Positive operators on two qubits: is AB + BA ≥ 0?

X, Y, Z are Pauli matrices, and a string is a product of them. Show that A and B are nonnegative, and decide whether AB + BA ≥ 0, as it would be for numbers.
  (a) A = 3 − X₂ − Z₁X₂ + Z₂; B = 6 − Z₁ + 2Z₁Z₂ + 3Y₁Y₂
  (b) A = 8 + 4X₂ − 3Z₁X₂ + Z₂; B = 6 + 3Z₁ − Z₁Z₂ + 3Y₁Y₂
  (c) A = 8 − 2X₂ − 4Z₁X₂ − 4Z₂; B = 4 + Z₁ − Z₁Z₂ − 2Y₁Y₂
  (d) A = 5 − 3X₂ − Z₁X₂ + Z₂; B = 10 − 2Z₁ − 4Z₁Z₂ + 4Y₁Y₂

Bounds are rounded outwards (lower ones down, upper ones up).

(a) A sum Σ aP of mutually anticommuting strings squares to Σ a², so it is at least −√(Σ a²). Splitting the terms into such groups,
  −Z₁X₂ + Z₂ ≥ −√(1 + 1) = −√2
  −X₂ ≥ −1
and A ≥ 2 − √2 ≥ 0.58. Likewise
  −Z₁ + 3Y₁Y₂ ≥ −√(1 + 9) = −√10
  2Z₁Z₂ ≥ −2
and B ≥ 4 − √10 ≥ 0.83. If A and B commuted, that would settle it. But AB − BA = 4iZ₁Y₂ − 6iY₁Z₂ + 4iY₂ − 6iY₁X₂.

Anticommuting pairs drop out of the symmetric product: AB + BA = 36 − 10Z₁X₂ − 10X₂ − 6X₁Z₂ + 10Z₁Z₂ − 2Z₁ + 12Z₂ + 18Y₁Y₂. The question is whether M = AB + BA = 36 + 2H is nonnegative, where H = −5Z₁X₂ − 5X₂ − 3X₁Z₂ + 5Z₁Z₂ − Z₁ + 6Z₂ + 9Y₁Y₂.

Take the state (unnormalized, with Z = 1 on ↑):
  |↑↑⟩ + 3|↑↓⟩ − |↓↑⟩ on sites 1 and 2, with ⟨Z₁⟩ = 9/11, ⟨X₂⟩ = ⟨Z₁X₂⟩ = 6/11, ⟨Z₂⟩ = −7/11, ⟨X₁Z₂⟩ = −2/11, ⟨Y₁Y₂⟩ = −6/11, ⟨Z₁Z₂⟩ = −9/11
This gives ⟨H⟩ = −5·(6/11) − 5·(6/11) − 3·(−2/11) + 5·(−9/11) − 9/11 + 6·(−7/11) + 9·(−6/11) = −204/11 ≤ −18.5454. Then ⟨M⟩ = 36 + 2·(−204/11) = −12/11 ≤ −1.0909, so the inequality is false. M's least eigenvalue (uncertified) is about −1.226.

(b) Grouping the terms,
  4X₂ + Z₂ ≥ −√(16 + 1) = −√17
  −3Z₁X₂ ≥ −3
and A ≥ 5 − √17 ≥ 0.87. Likewise
  3Z₁ + 3Y₁Y₂ ≥ −√(9 + 9) = −3√2
  −Z₁Z₂ ≥ −1
and B ≥ 5 − 3√2 ≥ 0.75. But AB − BA = 8iZ₁Y₂ + 24iY₁Z₂ − 6iY₂ − 6iY₁X₂.

Now AB + BA = 96 − 12Z₁X₂ + 30X₂ − 18X₁Z₂ − 10Z₁Z₂ + 46Z₁ + 12Z₂ + 48Y₁Y₂. The question is whether M = AB + BA = 96 + 2H is nonnegative, where H = −6Z₁X₂ + 15X₂ − 9X₁Z₂ − 5Z₁Z₂ + 23Z₁ + 6Z₂ + 24Y₁Y₂.

Take the state:
  |↑↑⟩ − 2|↓↑⟩ + 4|↓↓⟩ on sites 1 and 2, with ⟨Z₁⟩ = −19/21, ⟨X₂⟩ = −16/21, ⟨Z₂⟩ = −11/21, ⟨X₁Z₂⟩ = −4/21, ⟨Y₁Y₂⟩ = −8/21, ⟨Z₁X₂⟩ = 16/21, ⟨Z₁Z₂⟩ = 13/21
This gives ⟨H⟩ = −6·(16/21) + 15·(−16/21) − 9·(−4/21) − 5·(13/21) + 23·(−19/21) + 6·(−11/21) + 24·(−8/21) = −1060/21 ≤ −50.4761. Then ⟨M⟩ = 96 + 2·(−1060/21) = −104/21 ≤ −4.9523, so the inequality is false. M's least eigenvalue is about −4.984.

(c) Grouping the terms,
  −4Z₁X₂ − 4Z₂ ≥ −√(16 + 16) = −4√2
  −2X₂ ≥ −2
and A ≥ 6 − 4√2 ≥ 0.34. Likewise
  Z₁ − 2Y₁Y₂ ≥ −√(1 + 4) = −√5
  −Z₁Z₂ ≥ −1
and B ≥ 3 − √5 ≥ 0.76. But AB − BA = −4iZ₁Y₂ + 8iY₁Z₂ − 8iY₂ − 16iY₁X₂.

Now AB + BA = 64 − 36Z₁X₂ − 24X₂ + 16X₁Z₂ − 24Z₁Z₂ + 24Z₁ − 32Z₂ − 32Y₁Y₂. The question is whether M = AB + BA = 64 + 4H is nonnegative, where H = −9Z₁X₂ − 6X₂ + 4X₁Z₂ − 6Z₁Z₂ + 6Z₁ − 8Z₂ − 8Y₁Y₂.

Take the state:
  6|↑↑⟩ + 2|↑↓⟩ − 3|↓↓⟩ on sites 1 and 2, with ⟨Z₁⟩ = 31/49, ⟨X₂⟩ = ⟨Z₁X₂⟩ = 24/49, ⟨Z₂⟩ = 23/49, ⟨X₁Z₂⟩ = 12/49, ⟨Y₁Y₂⟩ = 36/49, ⟨Z₁Z₂⟩ = 41/49
This gives ⟨H⟩ = −9·(24/49) − 6·(24/49) + 4·(12/49) − 6·(41/49) + 6·(31/49) − 8·(23/49) − 8·(36/49) = −844/49 ≤ −17.2244. Then ⟨M⟩ = 64 + 4·(−844/49) = −240/49 ≤ −4.8979, so the inequality is false. M's least eigenvalue is about −4.960.

(d) Grouping the terms,
  −3X₂ + Z₂ ≥ −√(9 + 1) = −√10
  −Z₁X₂ ≥ −1
and A ≥ 4 − √10 ≥ 0.83. Likewise
  −2Z₁ + 4Y₁Y₂ ≥ −√(4 + 16) = −2√5
  −4Z₁Z₂ ≥ −4
and B ≥ 6 − 2√5 ≥ 1.52. But AB − BA = −24iZ₁Y₂ − 24iY₁Z₂ − 8iY₂ − 8iY₁X₂.

Now AB + BA = 100 − 8Z₁X₂ − 56X₂ − 8X₁Z₂ − 44Z₁Z₂ − 28Z₁ + 20Z₂ + 40Y₁Y₂. The question is whether M = AB + BA = 100 + 4H is nonnegative, where H = −2Z₁X₂ − 14X₂ − 2X₁Z₂ − 11Z₁Z₂ − 7Z₁ + 5Z₂ + 10Y₁Y₂.

Take the state:
  2|↑↑⟩ + |↑↓⟩ + |↓↓⟩ on sites 1 and 2, with ⟨Z₁⟩ = ⟨X₂⟩ = ⟨Z₁X₂⟩ = ⟨Z₁Z₂⟩ = 2/3, ⟨Z₂⟩ = 1/3, ⟨X₁Z₂⟩ = −1/3, ⟨Y₁Y₂⟩ = −2/3
This gives ⟨H⟩ = −2·(2/3) − 14·(2/3) − 2·(−1/3) − 11·(2/3) − 7·(2/3) + 5·(1/3) + 10·(−2/3) = −27. Then ⟨M⟩ = 100 + 4·(−27) = −8, so the inequality is false. M's least eigenvalue is about −8.697.